The fourth electron miniband of a GaAs/AlGaAs superlattice with seven layers in 23.2 nm

At zero in-plane momentum, an electron's envelope u(z) has H = −(d/dz) p (d/dz) + V, with p = (38.1/m) meV nm² for a relative mass m. These model layers repeat without end:

layer | material | d (nm) | V (meV) | m
1 | Al0.4Ga0.6As | 1 | 330 | 0.1
2 | GaAs | 6 | 0 | 0.067
3 | Al0.4Ga0.6As | 2 | 330 | 0.1
4 | GaAs | 5 | 0 | 0.067
5 | Al0.4Ga0.6As | 1.2 | 330 | 0.1
6 | GaAs | 5 | 0 | 0.067
7 | Al0.1Ga0.9As | 3 | 85 | 0.075

Enclose miniband 4 for all Bloch vectors, in meV.

All bounds are rounded outwards (lower ones down, upper ones up). Widths, gaps and percentages come from the printed bounds.

A free (Neumann) cut lets u jump, so it can only lower the levels. A hard (Dirichlet) one forces u = 0, and can only raise them. Neither leaves any dependence on the Bloch vector. Cutting all seven interfaces leaves boxes with levels V + p(jπ/d)², from j = 0 if free and j = 1 if hard. Here p ≈ 381.0, 568.7, 381.0, 568.7, 381.0, 568.7, 508.0 and pπ²/d² ≈ 3760, 155.9, 940.1, 224.5, 2611, 224.5, 557.1. Rounded outwards, the free levels start 0, 0, 0, 85, 155 and the hard ones 156, 225, 225, 624, 643.

Cutting through the middles of layers 1, 3 and 5 leaves three wells.

between layers | lowest free levels ≥ | lowest hard levels ≤
1 and 3 | 44.1, 207.6 | 91.2, 370.3
3 and 5 | 57.1, 263.4 | 116.2, 475.2
5 and 1 | 47.7, 171.0, 353.6 | 79.7, 286.8, 577.2

Sorted, these put miniband 4 in [171.0, 286.8] and miniband 5 above 207.6, which doesn't separate them.

Each level is certified by a count. A layer's solution with end values u and w gives ⟨H − E⟩ = a(u² + w²) − 2buw, where q = √(|E − V|/p), a = pq cot qd and b = pq/sin qd (hyperbolic if E < V). Adding these forms gives an exact Schur complement, a cyclic matrix in which neighbouring interfaces couple by −b (the last by +b if u is antiperiodic). So the levels below E number Σ ⌊qd/π⌋, over layers with E > V, plus that matrix's negative pivots (Wittrick–Williams).

By Floquet theory the bottom of miniband 4 is the fourth antiperiodic level. At E = 197.1, with p and q unrounded in the later columns:

layer | E − V | q | qd | a | b
1 | −132.9 | 0.5906 | 0.591 | 424.303 | 359.719
2 | 197.1 | 0.5887 | 3.532 | 812.599 | −878.863
3 | −132.9 | 0.5906 | 1.181 | 271.820 | 152.483
4 | 197.1 | 0.5887 | 2.944 | −1669.306 | 1702.546
5 | −132.9 | 0.5906 | 0.709 | 368.961 | 292.399
6 | 197.1 | 0.5887 | 2.944 | −1669.306 | 1702.546
7 | 112.1 | 0.4698 | 1.409 | 38.886 | 241.783

From the interface before layer 1, the diagonal is 463.189, 1236.902, 1084.419, −1397.486, −1300.345, −1300.345, −1630.420 and the corner entry 241.783. These rounded entries have pivots 463, 958, 278, −1481, 657, −1431, 0.28, of the same signs as the exact ones, so the count is 1 + 2 = 3 and the bottom is above 197.1.

The top of miniband 4 is the fourth periodic level. At E = 211.9:

layer | E − V | q | qd | a | b
1 | −118.1 | 0.5568 | 0.557 | 419.58 | 362.01
2 | 211.9 | 0.6104 | 3.663 | 604.83 | −697.37
3 | −118.1 | 0.5568 | 1.114 | 263.41 | 156.17
4 | 211.9 | 0.6104 | 3.052 | −3872.05 | 3887.58
5 | −118.1 | 0.5568 | 0.668 | 363.39 | 295.05
6 | 211.9 | 0.6104 | 3.052 | −3872.05 | 3887.58
7 | 126.9 | 0.4998 | 1.499 | 18.16 | 254.55

From the interface before layer 1, the diagonal is 437.74, 1024.41, 868.24, −3608.64, −3508.66, −3508.66, −3853.89 and the corner entry −254.55. These rounded entries have pivots 438, 725, 197, −3732, 541, −3670, −1.7, of the same signs as the exact ones, so the count is 1 + 3 = 4 and the top is below 211.9.

Bisecting on the same count gives the levels for each choice of cut:

cut at | bottom ≥ | top ≤ | excess over the last row's width | time
every interface | 85 | 624 | 3564% | –
every barrier | 171.0 | 286.8 | 687% | 0.6 s
middle of layer 1 only | 189.0 | 239.0 | 240% | 90 ms on average
middle of layer 2 only | 96 | 250 | 947% | –
middle of layer 3 only | 195.8 | 212.5 | 14% | –
middle of layer 4 only | 97 | 258 | 994% | –
middle of layer 5 only | 188.1 | 221.1 | 124% | –
middle of layer 6 only | 112 | 258 | 893% | –
middle of layer 7 only | 188.1 | 253.5 | 345% | –
no cut | 197.11 | 211.82 | – | 73 ms

The free cut in layer 5 loses about 9.0 at the bottom. Adding γu² just after it and subtracting γu² just before it changes nothing in the uncut crystal, but makes the bound 194.56 at γ = 86, 197.11 at γ = 170 and 172.10 at γ = 340 meV nm. These γ are chosen from the uncut crystal's edge state, as about half, once and twice its p(du/dz)/u ≈ 171 there.

With no cut, the bottom is also at most 197.12 and the top at least 211.81, so the width lies in [14.69, 14.71]. Miniband 3 ends in [96.41, 96.42], so the gap below lies in [100.69, 100.71]. Miniband 5 starts in [257.73, 257.74], so the gap above lies in [45.91, 45.93].